The quadrupole moment Θ_xx of triplet HNSe from density matrices under an energy cap

HNSe lies in the yz plane, with z pointing from N to Se and H on the +y side. It has N–H = 1.02 Å, N–Se = 1.71 Å and ∠HNSe = 124°. Ĥ is the Coulomb Hamiltonian of 10 electrons (32 more are frozen) in 8 orbitals: 13a′² 14a′² 15a′² 5a″² 16a′¹ 6a″¹ of Hartree–Fock (ROHF) in cc-pVDZ, and the 2 virtual combinations closest to the STO-3G space. Its rounded integrals define a finite-basis problem, not the continuum one. Energies are in mEh, with totals counted from E(ROHF) = −2454.772 Eh. The spin-averaged Fock levels are 13a′ −840 (55% on Se), 14a′ −596 (46% on N), 15a′ −476 (68% on N), 5a″ −422 (83% on Se), 16a′ −176 (85% on Se), 6a″ −145 (83% on N), 17a′ 349 (55% on Se) and 18a′ 600 (53% on H). Percentages are uncertified weights of orbitals on atoms and, below, of vectors in excitations i → a of the ROHF determinant (only the largest are listed).

ψ is the lowest of 768 ³A″ states (in Cs), and A is the quadrupole moment Θ_xx, ½Σq(3x² − r²) over all charges q, about the centre of nuclear charge (in ea₀²). Operators are projected on these states. Enclose ⟨A⟩ in ψ by semidefinite programs over the 616 elements of the spin-averaged one- and two-electron density matrices, given the electron number N, the spin S and an upper bound U on the energy. Only the mean of S² is imposed, which is weaker than working in the state of largest S_z. Bounds are rounded outwards. Widths are taken from the printed bounds; other table entries, intermediate steps and diagnostics use unrounded values.

The one-electron matrix of A has the rounded eigenvalues −2.28, 0.33, 1.4, 1.59, 2.33, 3.53, 4.63, 8.5, and the nuclei and frozen electrons add −20.98. Filling the unrounded ones from either end with 6 up spins and 4 down spins gives A₋ = −13.1 ≤ A ≤ A₊ = 20. Shell by shell, ROHF gives −20.975 (nuclei and frozen electrons) + 2×2.624 (13a′) + 2×3.072 (14a′) + 2×3.371 (15a′) − 2×1.639 (5a″) + 2.047 (16a′) + 1.698 (6a″) ≈ −2.37. Every state has ⟨O†O⟩ ≥ 0 for O ~ aa (D), a†a† (Q) and a†a (G), and ⟨O†O + OO†⟩ ≥ 0 for aaa (T1). For O ~ a†a that keep its spin and spatial symmetry, the eigenstate ψ also obeys 16 Brillouin equations ⟨[Ĥ, O]⟩ = 0 (B) and, being the lowest, stability, ⟨[O†, [Ĥ, O]]⟩ ≥ 0 (St). So ⟨A⟩ lies between the extremes of A over all density matrices that pass these tests and have ⟨Ĥ⟩ ≤ U; no gap is needed. With U = −57.45, from full CI, verified dual solutions give these intervals, whose widths are in units of 0.249, the distance from ROHF's −2.375 to the uncertified true −2.126:
conditions | largest block | seconds | energy ≥ | ⟨A⟩ | width
D and occupations ≤ 2 | 24 | 0.92 | −5035 | [−14.3, 19.7] | 140
DQ | 24 | 1.3 | −534 | [−7.7, 9.0] | 67
DQG | 40 | 3.1 | −74 | [−3.5, −0.4] | 12
DQG + B | 40 | 2.9 | −74 | [−2.6, −1.0] | 6.4
DQG + T1 | 94 | 12 | −65.8 | [−3.2, −0.9] | 9.2
DQG + T1 + B | 94 | 11 | −65.8 | [−2.45, −1.52] | 3.7

B removes 48% of the DQG width. It cannot raise the energy bound, since the relaxed set is closed under orbital rotations. T1 takes the distance from that bound to U from 16.55 to 8.35, for which a square-root law predicts a width of 3.1×√(8.35/16.55) ≈ 2.2; it is 2.3. Keeping occupations between 0 and 2, DQG + B gives [−2.7, −0.9] without D, [−3.9, 1.3] without Q and [−6.3, 7.4] without G.

On states of this N and S, with the squares O†O sorted by O's spin, the DQG certificates read, with rounded multipliers, A + 3.5 ⪰ 0.0435(U − Ĥ) + squares, whose mean in ψ includes 54% from singlet G, 20% from singlet Q and 14% from triplet G; and −0.4 − A ⪰ 0.0548(U − Ĥ) + squares, whose mean in ψ includes 63% from singlet G, 15% from singlet Q and 14% from triplet G. DQG's extreme one-electron density matrices (uncertified) differ most in:
element | of A | at the minimum | in ψ | at the maximum
5a″–6a″ | 1.59 | 0.052 | 0.184 | 0.336
5a″ | −1.64 | 1.966 | 1.923 | 1.777
14a′–18a′ | 1.55 | −0.076 | 0.008 | 0.087
13a′–17a′ | 1.67 | −0.090 | −0.017 | 0.036
The minimum has |⟨[Ĥ, O]⟩| = 150 for the rotation of 13a′ into 17a′, and a violated doublet T1 condition, led by a(14a′) a(14a′) a(18a′). The maximum has |⟨[Ĥ, O]⟩| = 120 for the rotation of 13a′ into 17a′, and a violated doublet T1 condition, led by a(16a′) a(16a′) a(17a′).

Looser caps give these intervals, beside the extremes over genuine states under the same cap:
cap U | all ³A″ states (uncertified) | DQG | DQG + B | DQG + B + St
none | – | [−13.1, A₊] | [−11.2, 18.2] | [−7.6, 13.4]
0 (ROHF) | [−4.7, 0.8] | [−5.0, 1.8] | [−3.6, 1.1] | [−3.6, 1.1]
−54.2 (CISD) | [−2.8, −1.5] | [−3.6, −0.2] | [−2.7, −0.8] | [−2.7, −0.8]
−57.45 (full CI) | [−2.156, −2.097] | [−3.5, −0.4] | [−2.6, −1.0] | [−2.6, −1.0]

Under the ROHF cap, DQG + B gives a narrower interval than perfect knowledge of which density matrices belong to states would. With no cap, B and St leave 63% of DQG's interval, and B alone 89%. Every interval contains the ROHF value, −2.375, so the direction of the correlation shift is not decided. ⟨A⟩ is negative, as DQG is the first to prove.